Raising a lower bound with T1 and T2 operators, a few at a time: 6 electrons in 5 orbitals of azomethane

Azomethane (C₂H₆N₂, SMILES C/N=N/C, with its heavy atoms numbered from the left). Bond lengths in Å: C1–N2 1.43; C1–H5 1.09. We keep 6 electrons in 5 atom-centred combinations of RHF/6-31G orbitals, and freeze the other 26. They are 1 = sp(C1→N2), 2 = sp(N2→C1), 3 = sp(C1→H5), 4 = s(H5), 5 = sp(N2).

Let a_p and b_p remove an up and a down electron from orbital p, and E_pq = a_p†a_q + b_p†b_q. Then H = Σ h_pq E_pq + ½ Σ (pq|rs) (E_pq E_rs − δ_qr E_ps) is defined by these rounded integrals, with h_pq = h_qp and (pq|rs) = (qp|rs) = (rs|pq). Any others are set to zero. That can drop small repulsion integrals, apart from their mean field, which we add to h. With that and the rounding, this H is only a model of the active space. Energies are in millihartree.
h11 = −2641, h22 = −3172, h33 = −2521, h44 = −1965, h55 = −2898, h12 = −500, h13 = −186, h14 = −74, h15 = −59, h23 = −29, h24 = −30, h25 = −219, h34 = −411, h35 = −10, h45 = −8
(11|11) = 761, (11|22) = 519, (11|33) = 641, (11|44) = 373, (11|55) = 358, (22|22) = 966, (22|33) = 390, (22|44) = 272, (22|55) = 649, (33|33) = 783, (33|44) = 487, (33|55) = 293, (44|44) = 816, (44|55) = 234, (55|55) = 784
(12|12) = 15, (13|13) = 67, (14|14) = 5, (15|15) = 9, (23|23) = 4, (25|25) = 51, (34|34) = 14
(11|12) = 24, (11|13) = 29, (11|14) = 16, (11|15) = −43, (11|23) = 2, (11|25) = 25, (11|34) = −20, (11|45) = −3, (22|12) = 13, (22|13) = 29, (22|14) = 12, (22|15) = 2, (22|23) = −22, (22|24) = −3, (22|25) = 40, (22|34) = −6, (22|35) = 2, (22|45) = 3, (33|13) = 30, (33|14) = 6, (33|15) = −33, (33|23) = 12, (33|25) = 23, (33|35) = −8, (33|45) = −5, (44|13) = 25, (44|14) = −18, (44|15) = −10, (44|23) = 8, (44|25) = 16, (44|34) = 26, (44|35) = −5, (44|45) = −10, (55|12) = −12, (55|13) = 23, (55|14) = 8, (55|15) = 32, (55|23) = −13, (55|25) = 12, (55|45) = 6
(12|13) = 6, (12|15) = −4, (12|25) = 5, (13|14) = −4, (13|23) = −2, (13|25) = 6, (13|34) = 6, (13|35) = −5, (13|45) = 2, (14|34) = −2, (15|25) = −6, (15|34) = 3

E₀ is the lowest energy of this finite-basis H for N↑ = 3 up and N↓ = 3 down electrons. Write u_p = a_p†a_p and d_p = b_p†b_p for the occupations. ⟨H⟩ is linear in the moments, the expectation values of normal-ordered products, which make up the reduced density matrices (RDMs). As H is real, we can take the state to be real, so that a product and its adjoint have the same moment. We also average every state over exchanging up and down, so that ⟨d1⟩ = ⟨u1⟩ and so on. Minimizing ⟨H⟩ over all values of the moments that meet a chosen set of necessary conditions is a semidefinite program, and gives a lower bound (the variational 2-RDM method, or bootstrap).

The N-representability conditions that we impose are:
- Sum rules: ⟨(N↑ − 3)X⟩ = ⟨(N↓ − 3)X⟩ = 0, where X is 1, a_p†a_q or b_p†b_q.
- The square O†O has ⟨O†O⟩ ≥ 0 for every real combination O of the operators in a chosen basis, so that their moment matrix ⟨A†B⟩ is positive semidefinite. It has a block for each way of changing N↑ and N↓, up to exchanging them: a†a (with b†b and 1), a†b, aa, ba, a†a†, a†b†, a and a†. Complete blocks give the P (pair), Q (hole pair) and G (particle–hole) conditions.

For a cubic operator O, the three-body terms cancel in the anticommutator {O†, O} = O†O + OO†, which we take as its square. So ⟨{O†, O}⟩ ≥ 0 is one more condition on the same moments (Erdahl). Cubic operators in the basis get blocks of their own, with entries ⟨{A†, B}⟩. The blocks are a†aa (with b†ba) and b†aa, which if complete give the T2 condition, and aaa and baa, which give T1. As in the T2′ condition, block a†aa can also take linear operators L′ and L″, through ⟨(O + L′)†(O + L′) + (O + L″)(O + L″)†⟩ ≥ 0.

This H is small enough to diagonalize, so we do that first. To make a trial state, we take the main kets of the exact lowest state, and optimize and round their amplitudes. This trial state, which we don't normalize, gives an upper bound. In its kets, pq creates the singlet pair a_p†b_q† + a_q†b_p†, and pp creates a_p†b_p†.
ψ = 500|12 34 55⟩ + 497|22 33 55⟩ + 491|22 34 55⟩ + 469|12 33 55⟩ + 352|12 44 55⟩ + 345|11 34 55⟩ + 331|22 44 55⟩ + 312|11 33 55⟩ + 264|11 44 55⟩ + 18|13 24 55⟩ − 17|11 22 34⟩ − 16|11 22 55⟩ − 16|11 25 33⟩ − 14|11 22 33⟩ − 14|11 22 44⟩ − 14|15 22 44⟩ − 12|15 22 34⟩ − 9|11 25 34⟩ − 8|11 24 55⟩ − 8|22 33 45⟩ − 8|33 44 55⟩ − 7|13 22 55⟩ − 7|23 44 55⟩ − 6|24 33 55⟩ − 5|11 23 55⟩ − 5|12 33 45⟩ − 5|13 44 55⟩ − 5|14 22 55⟩ + 4|11 23 45⟩ − 4|13 22 45⟩ − 3|14 33 55⟩ + 3|22 35 44⟩ − 2|11 25 44⟩ − 2|11 33 45⟩
Its energy is U ≈ −11198.468, and its correlation energy, counted from the determinant of its most occupied natural orbitals, is 33. The orbitals hold 0.85, 1.15, 1.12, 0.88 and 2.00 electrons. By the gap we mean U minus the lower bound, and by a gain or loss a rise or fall of the lower bound. We also use E₀ to judge our progress and decide when to stop.

We start with every linear and quadratic operator in the basis. The bound is then −11199.588.

At each step we look for single operators or small groups that would rule out the current minimizer, and shortlist them, mainly by cheap estimates that use ψ. We try each candidate by solving again, and keep the one that raises the bound most per operator. Those that we show or work through are picked afterwards: the winner, and a sample that favours large gains and violations. Choices are made before rounding, and ties or very near ties are broken arbitrarily. Gains, losses and computed bounds follow from the rounded gaps, so a very small gain or loss shows as zero. Moments, matrix entries, weights and other diagnostics are each rounded from unrounded values, so they can disagree in the last digits, or show as zero when small. Numbers are computed in floating point unless they are called proved. Proved bounds are rounded outwards, and the windows between them come from the printed numbers, as do percentages. By the minimizer we mean the optimal moments, taken near their analytic centre if they aren't unique.

The dual solution is a certificate: it writes ⟨H⟩ as the bound plus nonnegative terms, such as weighted squares. A term's slack is its value in ψ, so the slacks add up to the gap and show where the bound, or ψ, falls short. In a tight certificate, an operator's square can therefore have a large weight only if the operator nearly annihilates ψ. A certificate's split into squares isn't unique, so squares that we quote in different places can come from different splits. If a square averages to −v at the minimizer, forcing it up to zero should raise the bound by about kv²/2, where k is its stiffness. A new operator often gains more than that, since it allows other squares too. One extra solve gives the stiffness of every square: 1/k = gᵀ(∇²Φ)⁻¹g, where g is the gradient of that average with respect to the independent moments, and Φ = −μ Σ log det is the interior-point solver's barrier, summed over the blocks and scalar inequalities, at the central path's point with μ = gap/200.

Step 1. The gap is 1.120. We try 13 candidates, and show 7.
Terms with most slack, taking at most one from each block: the square of u3 + d3 + 0.96 u4 − 1.74 + … with weight 163 has 0.47.
add | lowest eigenvector of the enlarged matrix | eigenvalue −v | eigenvector's square in ψ | k | kv²/2 | gain
a1†a4a3, b1†b3a4, b3†b1a4, b4†b2a3, b4†b2a4 | a1†a4a3 + 0.2 b4†b2a4 + 0.2 b3†b1a4 − 0.07 b4†b2a3 + … | −0.00054 | 0.00034 | 1800000 | 0.26 | 0.250
b1†a2a1, b1†a4a3, b3†a4a1, b3†a3a2, b3†a4a2 | 0.7 b1†a2a1 − 0.6 b1†a4a3 − 0.3 b3†a4a1 + 0.3 b3†a3a2 + … | −0.00077 | 0.00026 | 2200000 | 0.65 | 0.501
b1†a2a1, b1†a4a3, b3†a3a2 | 0.7 b1†a4a3 − 0.7 b1†a2a1 − 0.04 b3†a3a2 | −0.00028 | 0.00033 | 4100000 | 0.16 | 0.139
b2†a2a1, b2†a4a3, b3†a3a2, b4†a4a1, b4†a3a2 | 0.7 b2†a4a3 − 0.6 b2†a2a1 − 0.3 b4†a3a2 + 0.3 b4†a4a1 + … | −0.00081 | 0.00026 | 2100000 | 0.69 | 0.491
b1a2a1, b3a4a1, b3a3a2, b4a3a2, b1a4a3 | 0.8 b1a4a3 − 0.4 b1a2a1 − 0.3 b3a3a2 + 0.3 b3a4a1 + … | −0.00070 | 0.00025 | 2100000 | 0.51 | 0.387
b4a2a1, b1a3a1, b2a4a1, b4a4a3 | 0.8 b4a4a3 − 0.6 b4a2a1 − 0.2 b2a4a1 + 0.2 b1a3a1 | −0.00050 | 0.00023 | 2000000 | 0.25 | 0.230
b3a4a1, b3a3a2, b4a3a2, b1a4a3 | 0.9 b1a4a3 − 0.3 b3a3a2 + 0.2 b3a4a1 + 0.07 b4a3a2 | −0.00053 | 0.00017 | 1500000 | 0.21 | 0.241
We keep b1†a2a1, b1†a4a3, b3†a4a1, b3†a3a2 and b3†a4a2. The new certificate has b3†a3a2 in the square of b1†a2a1 − 0.93 b1†a4a3 + 0.28 b3†a3a2 − 0.28 b3†a4a1 + …, with weight 526.

Step 2. The gap is 0.619. We try 31 candidates, and show 7.
Terms with most slack: the square of b1†a2a1 − 0.93 b1†a4a3 + 0.28 b3†a3a2 − 0.28 b3†a4a1 + … with weight 526 has 0.17; the square of u4 + d4 + 0.55 u3 − 1.46 + … with weight 319 has 0.11.
For A = b3†a3a2, B = b4†a4a2, C = b3†a4a1 and D = b3†a4a2,
⟨{A†, A}⟩ = ⟨u3⟩ + ⟨u2u3⟩ − ⟨u2d3⟩ − ⟨u3d3⟩ = 0.28363
⟨{A†, B}⟩ = −⟨a3†b4†b3a4⟩ = −0.290657, ⟨{B†, B}⟩ = ⟨u4⟩ + ⟨u2u4⟩ − ⟨u2d4⟩ − ⟨u4d4⟩ = 0.29785
⟨{A†, C}⟩ = ⟨a1†a4†a3a2⟩ = 0.24269, ⟨{B†, C}⟩ = −⟨a1†b4†b3a2⟩ = −0.24806, ⟨{C†, C}⟩ = ⟨u3⟩ + ⟨u1u4⟩ − ⟨u1d3⟩ − ⟨u3d4⟩ = 0.2292
⟨{A†, D}⟩ = ⟨u2a3†a4⟩ − ⟨d3a3†a4⟩ = −0.00065, ⟨{B†, D}⟩ = ⟨a3†a4⟩ − ⟨d2a3†a4⟩ − ⟨d4a3†a4⟩ = 0.0014, ⟨{C†, D}⟩ = ⟨u4a1†a2⟩ − ⟨d3a1†a2⟩ = −0.0585, ⟨{D†, D}⟩ = ⟨u3⟩ + ⟨u2u4⟩ − ⟨u2d3⟩ − ⟨u3d4⟩ = 0.189
So O = A + 0.83B − 0.17C − 0.06D has ⟨{O†, O}⟩ = −0.00013, against 0.00015 in ψ.
Adding b4†a4a2 would give the enlarged matrix the lowest eigenvalue −0.00017, whose eigenvector's square has stiffness 1300000, which suggests a gain of 0.019. It gains 0.041.
Other candidates:
add | eigenvector | −v | in ψ | k | kv²/2 | gain
b1†a5a4 | 0.8 b1†a4a3 − 0.5 b1†a2a1 − 0.2 b3†a3a2 + 0.014 b1†a5a4 + … | −0.000041 | 0.00012 | 19000000 | 0.016 | 0.027
b2†a2a1, b4†a4a1 | 0.8 b2†a2a1 − 0.6 b1†a2a1 + 0.2 b1†a4a3 − 0.1 b4†a4a1 + … | −0.00026 | 0.00014 | 1300000 | 0.044 | 0.052
b2†a5a1 | 0.9 b1†a2a1 − 0.3 b1†a4a3 + 0.2 b3†a3a2 + 0.03 b2†a5a1 + … | −0.00012 | 0.00015 | 5000000 | 0.036 | 0.067
b2†a3a2 | 0.8 b1†a2a1 − 0.5 b1†a4a3 − 0.2 b3†a4a1 + 0.011 b2†a3a2 + … | −0.000032 | 0.00019 | 14000000 | 0.007 | 0.016
b3†a4a3 | 0.6 b1†a4a3 + 0.5 b3†a4a3 − 0.5 b1†a2a1 + 0.2 b3†a4a1 + … | −0.000067 | 0.00014 | 910000 | 0.002 | 0.005
b4a3a1, b3a4a1 | 0.7 b3a4a1 − 0.7 b4a3a1 | −0.000032 | 0.000089 | 3000000 | 0.002 | 0.002
We keep b2†a5a1, which takes two electrons from sp(C1→N2) and sp(N2) and puts one into sp(N2→C1). The new certificate has b2†a5a1 in the square of b1†a2a1 − 0.88 b1†a4a3 + 0.26 b3†a3a2 + 0.024 b2†a5a1 + …, with weight 565.

Step 3. The gap is 0.552. We try 31 candidates, and show 10.
The minimizer has ⟨u1d4⟩ = 0.1956 (0.1945 in ψ) and ⟨a1†b3†b1a3⟩ = −0.0079 (−0.0060 in ψ; coefficient 134 in ⟨H⟩, counting every term with this moment). For A = b1†a4a3, B = b1†a2a1, C = b3†a3a2 and D = b4†a3a1,
⟨{A†, A}⟩ = ⟨u1⟩ − ⟨u1d3⟩ − ⟨u1d4⟩ + ⟨u3u4⟩ = 0.000178
⟨{A†, B}⟩ = ⟨a1†a2†a4a3⟩ = −0.000145, ⟨{B†, B}⟩ = ⟨u1⟩ + ⟨u1u2⟩ − ⟨u1d1⟩ − ⟨u1d2⟩ = 0.000497
⟨{A†, C}⟩ = ⟨a1†b2†b4a3⟩ = 0.00450, ⟨{B†, C}⟩ = ⟨a1†b3†b1a3⟩ = −0.00794, ⟨{C†, C}⟩ = ⟨u3⟩ + ⟨u2u3⟩ − ⟨u2d3⟩ − ⟨u3d3⟩ = 0.2837
⟨{A†, D}⟩ = ⟨a1†b1†b4a4⟩ = −0.00289, ⟨{B†, D}⟩ = −⟨a1†b3†b2a4⟩ = 0.00515, ⟨{C†, D}⟩ = −⟨a1†b3†b4a2⟩ = −0.22700, ⟨{D†, D}⟩ = ⟨u4⟩ + ⟨u1u3⟩ − ⟨u1d4⟩ − ⟨u3d4⟩ = 0.1890
So O = A − 0.8B − 0.2C − 0.2D has ⟨{O†, O}⟩ = −0.000061, against 0.00024 in ψ.
Adding b4†a3a1 would give eigenvalue −0.00013 and stiffness 1900000, so we expect 0.016. It gains 0.030.
Other candidates:
add | eigenvector | −v | in ψ | k | kv²/2 | gain
b1†a3a1 | 0.8 b1†a2a1 − 0.5 b1†a4a3 + 0.2 b3†a3a2 − 0.011 b1†a3a1 + … | −0.000033 | 0.00014 | 13000000 | 0.007 | 0.015
b1†a5a1 | 0.7 b1†a2a1 − 0.6 b1†a4a3 + 0.2 b2†a5a1 + 0.1 b1†a5a1 + … | −0.000027 | 0.00011 | 15000000 | 0.005 | 0.011
b1†a3a2 | 0.7 b1†a2a1 − 0.6 b1†a4a3 + 0.2 b3†a3a2 − 0.016 b1†a3a2 + … | −0.000063 | 0.00010 | 16000000 | 0.032 | 0.043
b1†a3a2, b4†a3a1, b4†a4a2 | 0.6 b1†a4a3 − 0.5 b1†a2a1 − 0.5 b3†a3a2 − 0.3 b4†a4a2 + … | −0.00021 | 0.000070 | 1800000 | 0.040 | 0.117
b2†a3a1 | 0.7 b1†a4a3 − 0.7 b1†a2a1 − 0.2 b3†a3a2 − 0.015 b2†a3a1 + … | −0.000042 | 0.000091 | 23000000 | 0.020 | 0.029
b2†a5a2 | 0.8 b1†a2a1 − 0.5 b1†a4a3 + 0.2 b2†a5a1 − 0.2 b2†a5a2 + … | −0.000034 | 0.00010 | 19000000 | 0.011 | 0.020
b2†a4a3 | 0.6 b2†a4a3 + 0.6 b1†a4a3 − 0.4 b1†a2a1 + 0.2 b3†a4a1 + … | −0.000047 | 0.000054 | 2000000 | 0.002 | 0.004
b4†a4a2 | 0.7 b3†a3a2 + 0.5 b4†a4a2 − 0.4 b1†a4a3 + 0.3 b1†a2a1 + … | −0.00012 | 0.00010 | 1100000 | 0.008 | 0.011
b4a3a1, b3a4a1 | 0.7 b3a4a1 − 0.7 b4a3a1 | −0.000015 | 0.000088 | 2400000 | <0.001 | 0.000
We keep b1†a3a2, which takes two electrons from sp(N2→C1) and sp(C1→H5) and puts one into sp(C1→N2). The new certificate has b1†a3a2 in the square of b1†a2a1 − 0.9 b1†a4a3 + 0.26 b3†a3a2 − 0.014 b1†a3a2 + …, with weight 571.

Step 4. The gap is 0.509. We try 31 candidates.
As a check, we then solve for each operator not yet in block b†aa, with these gains: b1†a3a1 → 0.004; b1†a4a1 → 0.009; b1†a5a1 → 0.017; b1†a4a2 → 0.003; b1†a5a2 → 0.049; b1†a5a3 → 0.021; b1†a5a4 → 0.023; b2†a2a1 → 0.002; b2†a3a1 → 0.003; b2†a4a1 → 0.004; b2†a3a2 → 0.004; b2†a4a2 → 0.012; b2†a5a2 → 0.031; b2†a4a3 → 0.001; b2†a5a3 → 0.023; b2†a5a4 → 0.025; b3†a2a1 → 0.002; b3†a3a1 → 0.011; b3†a5a1 → 0.002; b3†a5a2 → 0.002; b3†a4a3 → 0.001; b3†a5a3 → 0.003; b3†a5a4 → 0.002; b4†a2a1 → 0.000; b4†a3a1 → 0.031; b4†a4a1 → 0.011; b4†a5a1 → 0.002; b4†a3a2 → 0.010; b4†a4a2 → 0.012; b4†a5a2 → 0.002; b4†a4a3 → 0.001; b4†a5a3 → 0.003; b4†a5a4 → 0.002; b5†a2a1 → 0.009; b5†a3a1 → 0.000; b5†a4a1 → 0.000; b5†a5a1 → 0.003; b5†a3a2 → 0.000; b5†a4a2 → 0.000; b5†a5a2 → 0.009; b5†a4a3 → 0.006; b5†a5a3 → 0.000; b5†a5a4 → 0.002.
The best of these is also the best of our candidates. We keep b1†a5a2, which takes two electrons from sp(N2→C1) and sp(N2) and puts one into sp(C1→N2).

Step 5. The gap is 0.460. We try 32 candidates, and show 7.
The minimizer has ⟨u1d3⟩ = 0.2302 (0.2311 in ψ). For A = b3a4a1 and B = b4a3a1,
⟨{A†, A}⟩ = 1 − ⟨u1⟩ − ⟨u3⟩ − ⟨u4⟩ + ⟨u1u4⟩ + ⟨u1d3⟩ + ⟨u3d4⟩ = 0.283616
⟨{A†, B}⟩ = ⟨a3†b4†b3a4⟩ = 0.290618, ⟨{B†, B}⟩ = 1 − ⟨u1⟩ − ⟨u3⟩ − ⟨u4⟩ + ⟨u1u3⟩ + ⟨u1d4⟩ + ⟨u3d4⟩ = 0.297724
So O = A − 0.98B has ⟨{O†, O}⟩ = −0.000061, against 0.00017 in ψ.
Adding b4a3a1 and b3a4a1 would give eigenvalue −0.000034 and stiffness 1900000, so we expect 0.001. They gain 0.000.
Other candidates:
add | eigenvector | −v | in ψ | k | kv²/2 | gain
b1†a5a3 | 0.9 b1†a4a3 − 0.3 b1†a2a1 − 0.1 b3†a3a2 + 0.012 b1†a5a3 + … | −0.000038 | 0.000058 | 16000000 | 0.012 | 0.019
b2†a4a3, b3†a3a1, b4†a4a1 | 0.7 b2†a4a3 + 0.5 b4†a4a1 + 0.4 b3†a3a1 + 0.4 b1†a2a1 + … | −0.00022 | 0.000053 | 1900000 | 0.046 | 0.081
b2†a4a3, b4†a4a1 | 0.9 b2†a4a3 + 0.5 b1†a2a1 + 0.1 b4†a4a1 + 0.1 b3†a4a2 + … | −0.00016 | 0.000064 | 3300000 | 0.042 | 0.059
b4†a3a1 | 0.7 b1†a4a3 − 0.6 b1†a2a1 − 0.3 b4†a3a1 − 0.2 b3†a4a1 + … | −0.00011 | 0.00010 | 1900000 | 0.011 | 0.024
b4†a4a1 | 0.9 b1†a2a1 − 0.3 b1†a4a3 − 0.2 b3†a4a1 + 0.06 b4†a4a1 + … | −0.000036 | 0.000073 | 9200000 | 0.006 | 0.013
b4†a4a2 | 0.7 b3†a3a2 + 0.5 b4†a4a2 − 0.4 b1†a4a3 + 0.3 b1†a2a1 + … | −0.00017 | 0.000066 | 900000 | 0.013 | 0.012
We keep b2†a4a3 and b4†a4a1.

Step 6. The gap is 0.401. We try 28 candidates, and show 8.
Slack in each block or other part of the certificate, leaving out any that rounds to zero: a†a 0.175, a†b 0.042, ba 0.027, a†a† 0.031, a†b† 0.063, b†aa 0.063.
The minimizer has ⟨u1d4⟩ = 0.1959 (0.1945 in ψ). For A = b1†a4a3, B = b3†a4a1, C = b4†a3a1 and D = b4†a4a1,
⟨{A†, A}⟩ = ⟨u1⟩ − ⟨u1d3⟩ − ⟨u1d4⟩ + ⟨u3u4⟩ = 0.000131
⟨{A†, B}⟩ = −⟨a1†b1†b3a3⟩ = 0.003552, ⟨{B†, B}⟩ = ⟨u3⟩ + ⟨u1u4⟩ − ⟨u1d3⟩ − ⟨u3d4⟩ = 0.22894
⟨{A†, C}⟩ = ⟨a1†b1†b4a4⟩ = −0.002547, ⟨{B†, C}⟩ = −⟨a3†b3†b4a4⟩ = −0.19903, ⟨{C†, C}⟩ = ⟨u4⟩ + ⟨u1u3⟩ − ⟨u1d4⟩ − ⟨u3d4⟩ = 0.18915
⟨{A†, D}⟩ = −⟨a1†b1†b4a3⟩ = 0.00173, ⟨{B†, D}⟩ = ⟨a3†a4⟩ − ⟨d1a3†a4⟩ − ⟨d4a3†a4⟩ = 0.07171, ⟨{C†, D}⟩ = ⟨u1a3†a4⟩ − ⟨d4a3†a4⟩ = 0.00067, ⟨{D†, D}⟩ = ⟨u4⟩ + ⟨u1u4⟩ − ⟨u1d4⟩ − ⟨u4d4⟩ = 0.2832
So O = A − 0.4B − 0.4C + 0.1D has ⟨{O†, O}⟩ = −0.000081, against 0.00019 in ψ.
Adding b4†a3a1 would give eigenvalue −0.00015 and stiffness 1000000, so we expect 0.011. It gains 0.021.
Other candidates:
add | eigenvector | −v | in ψ | k | kv²/2 | gain
b1†a4a1 | 0.8 b1†a2a1 − 0.4 b1†a4a3 − 0.2 b3†a4a1 + 0.03 b1†a4a1 + … | −0.000015 | 0.000047 | 24000000 | 0.003 | 0.007
b1†a5a3 | 0.8 b1†a4a3 − 0.4 b1†a2a1 − 0.4 b2†a4a3 + 0.012 b1†a5a3 + … | −0.000035 | 0.000059 | 15000000 | 0.009 | 0.018
b3†a3a1 | 0.6 b4†a4a1 + 0.5 b2†a4a3 + 0.5 b3†a3a1 + 0.1 b3†a4a2 + … | −0.00012 | 0.000053 | 2100000 | 0.015 | 0.022
b2†a2a1 | 0.9 b2†a2a1 − 0.3 b2†a4a3 − 0.2 b3†a4a2 − 0.2 b4†a4a1 + … | −0.00012 | 0.000077 | 1700000 | 0.012 | 0.022
b2†a5a3 | 0.8 b1†a4a3 − 0.4 b1†a2a1 − 0.4 b2†a4a3 − 0.015 b2†a5a3 + … | −0.000039 | 0.000062 | 13000000 | 0.010 | 0.019
b2†a5a4 | 0.8 b1†a4a3 − 0.4 b2†a4a3 − 0.4 b1†a2a1 − 0.018 b2†a5a4 + … | −0.000047 | 0.000059 | 11000000 | 0.012 | 0.021
b4†a3a2 | 0.7 b2†a4a3 − 0.6 b4†a3a2 − 0.3 b3†a4a2 + 0.2 b4†a4a1 + … | −0.00031 | 0.000086 | 160000 | 0.008 | 0.010
We keep b3†a3a1, which takes two electrons from sp(C1→N2) and sp(C1→H5) and puts one into sp(C1→H5). To see why b4†a4a1 and b3†a3a1 go together, note that (b4†a4a1)†|22 34 55⟩ = −(b3†a3a1)†|22 34 55⟩. So this ket of ψ is annihilated by the adjoint of b4†a4a1 + b3†a3a1. Its square averages to 0.0004 in ψ, against 0.28 for b4†a4a1 alone. The new certificate has b3†a3a1 in the square of b2†a4a3 + 0.52 b1†a4a3 + 0.45 b4†a4a1 + 0.34 b3†a3a1 + …, with weight 390.

Step 7. The gap is 0.379. We try 29 candidates, and show 7.
Terms with most slack: the square of u4 + d4 + 0.39 a3†a4 − 1 + … with weight 288 has 0.07; the square of b1†a2a1 − 0.55 b1†a4a3 + 0.44 b2†a4a3 + 0.22 b2†a5a1 + … with weight 617 has 0.044.
The minimizer has ⟨u1d4⟩ = 0.1963 (0.1945 in ψ). For A = b1†a4a3, B = b3†a4a1, C = b4†a3a1 and D = b4†a4a1,
⟨{A†, A}⟩ = ⟨u1⟩ − ⟨u1d3⟩ − ⟨u1d4⟩ + ⟨u3u4⟩ = 0.000133
⟨{A†, B}⟩ = −⟨a1†b1†b3a3⟩ = 0.00341, ⟨{B†, B}⟩ = ⟨u3⟩ + ⟨u1u4⟩ − ⟨u1d3⟩ − ⟨u3d4⟩ = 0.22880
⟨{A†, C}⟩ = ⟨a1†b1†b4a4⟩ = −0.00233, ⟨{B†, C}⟩ = −⟨a3†b3†b4a4⟩ = −0.19897, ⟨{C†, C}⟩ = ⟨u4⟩ + ⟨u1u3⟩ − ⟨u1d4⟩ − ⟨u3d4⟩ = 0.18927
⟨{A†, D}⟩ = −⟨a1†b1†b4a3⟩ = 0.00184, ⟨{B†, D}⟩ = ⟨a3†a4⟩ − ⟨d1a3†a4⟩ − ⟨d4a3†a4⟩ = 0.0717, ⟨{C†, D}⟩ = ⟨u1a3†a4⟩ − ⟨d4a3†a4⟩ = 0.0006, ⟨{D†, D}⟩ = ⟨u4⟩ + ⟨u1u4⟩ − ⟨u1d4⟩ − ⟨u4d4⟩ = 0.2823
So O = A − 0.4B − 0.4C + 0.1D has ⟨{O†, O}⟩ = −0.00010, against 0.00019 in ψ.
Adding b4†a3a1 would give eigenvalue −0.00018 and stiffness 1000000, so we expect 0.016. It gains 0.029.
Other candidates:
add | eigenvector | −v | in ψ | k | kv²/2 | gain
b1†a3a1 | 0.7 b2†a4a3 − 0.4 b1†a2a1 + 0.3 b4†a4a1 + 0.008 b1†a3a1 + … | −0.000014 | 0.000035 | 34000000 | 0.003 | 0.006
b1†a5a3 | 0.8 b1†a4a3 − 0.5 b1†a2a1 − 0.4 b2†a4a3 + 0.012 b1†a5a3 + … | −0.000032 | 0.000054 | 16000000 | 0.008 | 0.016
b2†a4a2 | 0.7 b1†a2a1 − 0.4 b4†a4a1 − 0.3 b1†a4a3 − 0.03 b2†a4a2 + … | −0.000025 | 0.000040 | 18000000 | 0.006 | 0.010
b3†a5a3 | 0.7 b2†a4a3 + 0.4 b1†a4a3 + 0.4 b4†a4a1 − 0.006 b3†a5a3 + … | −0.000011 | 0.000040 | 39000000 | 0.002 | 0.004
b3†a5a4 | 0.7 b2†a4a3 + 0.4 b1†a4a3 + 0.4 b4†a4a1 − 0.009 b3†a5a4 + … | −0.000012 | 0.000039 | 38000000 | 0.003 | 0.005
b5†a4a3 | 0.7 b2†a4a3 + 0.5 b1†a4a3 − 0.3 b5†a4a3 − 0.2 b1†a2a1 + … | −0.000023 | 0.000018 | 8800000 | 0.002 | 0.004
We keep b4†a3a1, which takes two electrons from sp(C1→N2) and sp(C1→H5) and puts one into s(H5). The new certificate has b4†a3a1 in the square of b1†a2a1 − 0.71 b1†a4a3 + 0.27 b2†a4a3 + 0.18 b4†a3a1 − 0.11 b4†a4a1 + …, with weight 398, and its cross terms with b4†a3a1 supply −15 of the coefficient −64 of ⟨u1a3†a4⟩ in ⟨H⟩.

Step 8. The gap is 0.350. We try 29 candidates, and show 6.
add | eigenvector | −v | in ψ | k | kv²/2 | gain
b1†a3a1 | 0.6 b2†a4a3 − 0.5 b1†a2a1 + 0.3 b3†a4a1 + 0.008 b1†a3a1 + … | −0.000013 | 0.000053 | 24000000 | 0.002 | 0.004
b1†a5a3 | 0.8 b1†a4a3 − 0.4 b1†a2a1 − 0.3 b2†a4a3 + 0.013 b1†a5a3 + … | −0.000045 | 0.000081 | 11000000 | 0.011 | 0.022
b2†a2a1 | 0.8 b2†a2a1 − 0.4 b4†a4a1 − 0.3 b3†a3a1 − 0.2 b3†a4a2 + … | −0.00013 | 0.00010 | 480000 | 0.004 | 0.012
b2†a5a3 | 0.8 b1†a4a3 − 0.3 b1†a2a1 − 0.3 b2†a4a3 − 0.017 b2†a5a3 + … | −0.000050 | 0.000086 | 9600000 | 0.012 | 0.023
b2†a5a4 | 0.9 b1†a4a3 − 0.3 b2†a4a3 − 0.3 b1†a2a1 − 0.02 b2†a5a4 + … | −0.000059 | 0.000081 | 8800000 | 0.015 | 0.026
b4†a3a2 | 0.7 b2†a4a3 − 0.5 b4†a3a2 − 0.3 b3†a4a2 + 0.2 b4†a4a1 + … | −0.00026 | 0.000079 | 350000 | 0.012 | 0.014
We keep b2†a5a4, which takes two electrons from s(H5) and sp(N2) and puts one into sp(N2→C1).

Step 9. The gap is 0.324. We try 29 candidates, and show 6.
add | eigenvector | −v | in ψ | k | kv²/2 | gain
b1†a3a1 | 0.5 b1†a2a1 + 0.5 b1†a4a3 − 0.5 b2†a4a3 − 0.011 b1†a3a1 + … | −0.000030 | 0.00010 | 9500000 | 0.004 | 0.004
b1†a5a1 | 0.8 b1†a2a1 + 0.4 b2†a4a3 − 0.3 b1†a5a1 + 0.2 b4†a3a1 + … | −0.000040 | 0.000044 | 13000000 | 0.010 | 0.023
b1†a5a4 | 0.5 b1†a4a3 − 0.5 b3†a4a1 + 0.5 b1†a2a1 − 0.03 b1†a5a4 + … | −0.0000053 | 0.00016 | 9000000 | <0.001 | 0.001
b2†a2a1 | 0.8 b2†a2a1 − 0.4 b4†a4a1 − 0.2 b3†a3a1 + 0.2 b2†a4a3 + … | −0.00010 | 0.00011 | 730000 | 0.004 | 0.019
b2†a3a1 | 0.6 b1†a4a3 − 0.5 b2†a4a3 + 0.4 b1†a2a1 − 0.04 b2†a3a1 + … | −0.000035 | 0.00010 | 7900000 | 0.005 | 0.005
b4†a3a2 | 0.7 b2†a4a3 − 0.5 b4†a3a2 − 0.3 b3†a4a2 + 0.2 b4†a4a1 + … | −0.00026 | 0.000075 | 350000 | 0.012 | 0.016
We keep b1†a5a1, which takes two electrons from sp(C1→N2) and sp(N2) and puts one into sp(C1→N2). The new certificate has b1†a5a1 in the square of b1†a2a1 + 0.94 b2†a4a3 − 0.26 b1†a5a1 + 0.25 b1†a5a2 + …, with weight 470.

Step 10. The gap is 0.301. We try 27 candidates, and show 8.
add | eigenvector | −v | in ψ | k | kv²/2 | gain
b1†a4a1 | 0.7 b1†a2a1 − 0.3 b4†a4a1 − 0.3 b3†a3a1 + 0.05 b1†a4a1 + … | −0.000054 | 0.000090 | 10000000 | 0.015 | 0.015
b1†a4a2 | 0.6 b1†a2a1 + 0.6 b1†a4a3 − 0.3 b2†a4a3 − 0.021 b1†a4a2 + … | −0.000068 | 0.000087 | 9900000 | 0.023 | 0.022
b1†a5a3 | 0.8 b1†a4a3 − 0.3 b2†a4a3 − 0.3 b4†a4a1 − 0.03 b1†a5a3 + … | −0.000013 | 0.00011 | 13000000 | 0.001 | 0.003
b2†a3a1 | 0.6 b1†a4a3 + 0.6 b1†a2a1 − 0.4 b2†a4a3 − 0.05 b2†a3a1 + … | −0.000045 | 0.00010 | 8400000 | 0.009 | 0.010
b2†a4a1 | 0.6 b1†a2a1 + 0.5 b1†a4a3 − 0.3 b2†a4a3 + 0.017 b2†a4a1 + … | −0.000061 | 0.000089 | 11000000 | 0.020 | 0.019
b3†a5a3 | 0.6 b3†a4a1 − 0.4 b1†a2a1 + 0.4 b4†a3a1 − 0.012 b3†a5a3 + … | −0.000023 | 0.00014 | 7500000 | 0.002 | 0.005
b4†a3a2 | 0.6 b2†a4a3 − 0.5 b4†a3a2 − 0.3 b3†a4a2 + 0.3 b1†a2a1 + … | −0.00027 | 0.000061 | 380000 | 0.014 | 0.019
b5†a4a1 | 0.6 b4†a4a1 − 0.5 b3†a4a1 − 0.4 b4†a3a1 + 0.011 b5†a4a1 + … | −0.000041 | 0.000061 | 5700000 | 0.005 | 0.007
We keep b1†a4a2, which takes two electrons from sp(N2→C1) and s(H5) and puts one into sp(C1→N2).

In tables, O combines the new operators, and perhaps some already in the basis, so that its square has a negative average at the minimizer.

Steps 11 to 21, showing only what we keep:
step | gap | add | O | ⟨{O†, O}⟩ | in ψ | gain
11 | 0.279 | b1†a3a1 | (no short one found with round coefficients and a sizeable violation) | – | – | 0.026
12 | 0.253 | b4†a3a2 | b2†a4a3 − 0.74 b4†a3a2 − 0.43 b3†a4a2 + 0.3 b4†a4a1 − 0.2 b3†a3a2 | −0.00037 | 0.00022 | 0.020
13 | 0.233 | b2†a2a1 | b2†a2a1 − 0.6 b2†a4a3 − 0.18 b3†a4a2 − 0.18 b4†a4a1 − 0.02 b1†a5a2 − 0.01 b1†a4a2 | −0.000059 | 0.000090 | 0.021
14 | 0.212 | b2†a4a1 | (no short one found with round coefficients and a sizeable violation) | – | – | 0.017
15 | 0.195 | b5†a4a3 | (no short one found with round coefficients and a sizeable violation) | – | – | 0.018
16 | 0.177 | b1†a4a1, b1†a5a3, b2†a3a1 | (no short one found with round coefficients and a sizeable violation) | – | – | 0.037
17 | 0.140 | b3†a5a4 | (no short one found with round coefficients and a sizeable violation) | – | – | 0.008
18 | 0.132 | b1†a5a4, b2†a4a2, b5†a4a1, b5†a4a2 | (no short one found with round coefficients and a sizeable violation) | – | – | 0.027
19 | 0.105 | b5†a3a2 | (no short one found with round coefficients and a sizeable violation) | – | – | 0.010
20 | 0.095 | b3†a4a3 | (no short one found with round coefficients and a sizeable violation) | – | – | 0.008
21 | 0.087 | b5†a2a1 | (no short one found with round coefficients and a sizeable violation) | – | – | 0.004

With 31 operators added, the bound is −11198.551 and the gap is 0.083. We stop here, because little is left to gain in this way.

To judge what completing one block would gain, we can add up kv²/2 over the negative eigenvectors that it would have at the last minimizer:
block | lowest eigenvalue | Σ kv²/2 | gain
a†aa | −0.00021 | 0.10 | 0.067
b†aa | −0.000061 | 0.015 | 0.035
aaa | 0 | 0 | 0.000
baa | −0.000051 | 0.008 | 0.021
Completing every cubic block would leave a gap of 0.016.

To see which of the first 18 choices still matter, we take each out of the final basis in turn:
operators | gain when added | loss if removed now
b1†a2a1, b1†a4a3, b3†a4a1, b3†a3a2, b3†a4a2 | 0.501 | 0.159
b2†a5a1 | 0.067 | 0.005
b1†a3a2 | 0.043 | 0.009
b1†a5a2 | 0.049 | 0.004
b2†a4a3, b4†a4a1 | 0.059 | 0.077
b3†a3a1 | 0.022 | 0.006
b4†a3a1 | 0.029 | 0.012
b2†a5a4 | 0.026 | 0.010
b1†a5a1 | 0.023 | 0.005
b1†a4a2 | 0.022 | 0.014
b1†a3a1 | 0.026 | 0.016
b4†a3a2 | 0.020 | 0.008
b2†a2a1 | 0.021 | 0.034
b2†a4a1 | 0.017 | 0.015
b5†a4a3 | 0.018 | 0.009
b1†a4a1, b1†a5a3, b2†a3a1 | 0.037 | 0.041
b3†a5a4 | 0.008 | 0.004
b1†a5a4, b2†a4a2, b5†a4a1, b5†a4a2 | 0.027 | 0.034

Call an orbital full if it holds over 1.5 electrons in ψ, empty if under 0.5, and otherwise half-full. This is what the bound loses when a whole class of operators is taken out of the basis, leaving aside the constant and any linear operators:
takes electrons from | puts them into | operators | loss
half-full, half-full | half-full | 19 | 1.033
full, half-full | half-full | 7 | 0.130
half-full, half-full | full | 5 | 0.049

The sum-of-squares certificate for the conditions that we chose, rounded to rational numbers and verified in exact arithmetic, proves E₀ ≥ −11198.552. These are some of its main squares:
weight | operator | slack
1224 | b2†a4a3 − 0.18 b5†a4a3 + 0.08 b1†a4a2 − 0.08 b1†a3a2 + … | 0.004
685 | b2†a2a1 + 0.47 b1†a2a1 − 0.27 b5†a2a1 + 0.12 b2†a4a1 + … | 0.002
452 | b1†a4a3 − 0.22 b5†a4a3 + 0.21 b2†a4a1 − 0.18 b1†a4a1 + … | 0.003
247 | b3†a4a3 − 0.36 b1†a4a1 + 0.21 b3†a4a1 + 0.21 b1†a3a2 + … | 0.001
231 | b2†a4a1 + 0.79 b1†a4a2 + 0.34 b5†a4a3 − 0.32 b1†a4a1 + … | 0.003
221 | b1†a3a2 + 0.77 b2†a3a1 − 0.26 b1†a3a1 − 0.25 b5†a4a3 + … | 0.005
Note that (b1†a4a2)†|11 34 55⟩ = −(b2†a4a1)†|22 34 55⟩. These kets have amplitudes 345 and 491 in ψ, so they cancel in the adjoint of b1†a4a2 + 0.7 b2†a4a1. Its square averages to 0.030 in ψ, against 0.20 for b1†a4a2 alone.
Note that b2†a3a1|11 34 55⟩ = −b1†a3a2|22 34 55⟩. These kets have amplitudes 345 and 491 in ψ, so they cancel in b2†a3a1 + 0.7 b1†a3a2. Its square averages to 0.030 in ψ, against 0.20 for b2†a3a1 alone.

With the trial state, we have proved −11198.552 ≤ E₀ ≤ −11198.467, a window of 0.085, or 0.26% of ψ's correlation energy. Our earlier diagonalization gave E₀ ≈ −11198.484, so the lower bound is off by 0.068 and the upper by 0.017.